Two qubits with Heisenberg exchange, and one mode with transverse coupling

With Pauli matrices X, Y, Z and an untruncated oscillator a, in units of a's quantum,
H = Z₁ + 2Z₂ − 0.5(X₁X₂ + Y₁Y₂ + Z₁Z₂) + a†a + 0.6(X₁ + X₂)(a + a†).
Bound the ground energy E from below, by sums of squares and by constraints on the ground state's moments.

Bounds are rounded outwards (lower ones down, upper ones up). Gaps and percentages come from the printed numbers, unless stated otherwise.

H is real and commutes with Z₁Z₂(−1)^(a†a). A Ritz state with up to 10 quanta gives E ≤ −3.74888670, which is S ≈ 0.249 below the uncoupled level at −3.500. Dropping the square A†A with A = 0.6(X₁ + X₂) + a leaves −0.72 + Z₁ + 2Z₂ − 1.22X₁X₂ − 0.5(Y₁Y₂ + Z₁Z₂), so E ≥ −4.3052, a gap of 2.2 S.

Any other squares A†A may be dropped too, if what remains acts on the qubits alone. Letting A combine a, a† and qubit operators of the same symmetry gives −3.7690, closing 96% of that gap. Further terms in A, the best pair first, with the runners-up in brackets:
X₁X₂a and X₁X₂a†: −3.74974, 99.8% closed (in their place, the pair with Z₁a would reach about −3.75166 and that with Z₁Z₂a −3.75291).

Pruned and rounded, such a certificate is H = R + Σ Qᵢⱼvᵢ†vⱼ, with Q positive semidefinite and given by its lower triangle:
v = (X₁, iY₁, X₂, iY₂, a, a†),
Q = [0.527; −0.401, 0.343; 0.266, −0.205, 0.675; −0.217, 0.194, −0.597, 0.549; 0.419, −0.192, 0.377, −0.231, 0.828; 0.181, −0.192, 0.223, −0.231, 0, 0.172].
Expanding reproduces H's terms with oscillators, here up to adjoints:
X₁a: 0.419 + 0.181 = 0.6
X₂a: 0.377 + 0.223 = 0.6
a†a: 0.828 + 0.172 = 1
iY₁a: 0.192 − 0.192 = 0
iY₂a: 0.231 − 0.231 = 0
What remains is R = −2.266 + 0.198Z₁ + 0.806Z₂ − 1.032X₁X₂ − 0.888Y₁Y₂ − 0.5Z₁Z₂, whose lowest eigenvalue gives E ≥ −3.781. This short version closes 94% of the first gap.

Allowing every A that is linear in the oscillator is the same as minimizing ⟨H⟩ over moments of degree 2 with all ⟨A†A⟩ ≥ 0, and gives −3.748940. An eigenstate also has ⟨[H, O]⟩ = 0, which that optimum violates. Of the most violated cases, these four gain most, with shares from unrounded bounds:
[H, X₁Z₂a] = −0.6Z₂ − 0.6iX₁Y₂ − i(Y₁a − Y₂a) − X₁Z₂a + 2iY₁Z₂a − 1.2i(X₁Y₂a² + X₁Y₂a†a) has the mean −0.0030. Imposed alone, it closes 5.9% of what is left.
[H, X₁X₂a²] = −1.2(X₁a + X₂a) − 2X₁X₂a² + 4iX₁Y₂a² + 2iY₁X₂a² has the mean 0.0058. Imposed alone, it closes 4.0% of what is left.
[H, Z₁X₂a] = −0.6Z₁ − 0.6iY₁X₂ + i(Y₁a − Y₂a) − Z₁X₂a + 4iZ₁Y₂a − 1.2i(Y₁X₂a² + Y₁X₂a†a) has the mean 0.0029. Imposed alone, it closes 3.9% of what is left.
[H, iY₁a] = −0.6Z₁ − 0.6iY₁X₂ + 2X₁a − iY₁a − X₁Z₂a + Z₁X₂a − 1.2(Z₁a² + Z₁a†a) has the mean −0.0030. Imposed alone, it closes 1.7% of what is left.
A ground state has ⟨O†[H, O]⟩ ≥ 0 as well, since O cannot lower its energy. One case limits the fourth moment:
O = a²: ⟨1.2(X₁a†²a + X₂a†²a) + 2a†²a²⟩ ≤ 0.

In the table O runs over the products whose commutator fits the degree, and ⟨Oᵢ†[H, Oⱼ]⟩ is a positive matrix.
constraints | moments | lower bound | gap/S | time
degree 2: squares | 27 | −3.748940 | 2.1e-4 | 20 ms
and [H, O] | 27 | −3.7488884 | 6.8e-6 | 20 ms
and O†[H, O] | 27 | −3.74888769 | 4.0e-6 | 50 ms
degree 4: squares alone | 65 | −3.748940 | 2.1e-4 | 50 ms
and O†[H, O] for O = a² | 65 | −3.7488886 | 7.6e-6 | 40 ms
and [H, O] | 65 | −3.74888684 | 5.6e-7 | 40 ms
and O†[H, O] | 65 | −3.74888675* | 2.0e-7 | 0.1 s
*Proved, but the solver was too inaccurate to tell whether these constraints give more.
Squares of degree 4 alone gain nothing, as their quartic terms cannot cancel. The solver's residuals are bounded with the ground state's ‖aᵏψ‖ ≤ 1.2ᵏ, which follows from taking those powers for O. Maximizing ⟨H⟩ under the last row's constraints gives E ≤ −3.7488866 with no trial state.

With ⟨H⟩ held below the Ritz bound, the sixth row encloses these moments of the equal mixture of ground states:
moment | first row's optimum (uncertified) | proved
⟨Z₁⟩ | −0.883 | [−0.8831, −0.8830]
⟨Z₂⟩ | −0.934 | [−0.9339, −0.9338]
⟨X₁X₂⟩ | 0.170 | [0.1699, 0.1700]
⟨Y₁Y₂⟩ | −0.012 | [−0.0126, −0.0124]
⟨Z₁Z₂⟩ | 0.835 | [0.8345, 0.8346]
⟨X₁a⟩ | −0.321 | [−0.3207, −0.3206]
⟨X₂a⟩ | −0.249 | [−0.2489, −0.2488]
⟨a²⟩ | 0.342 | [0.3416, 0.3417]
⟨a†a⟩ | 0.182 | [0.1812, 0.1813]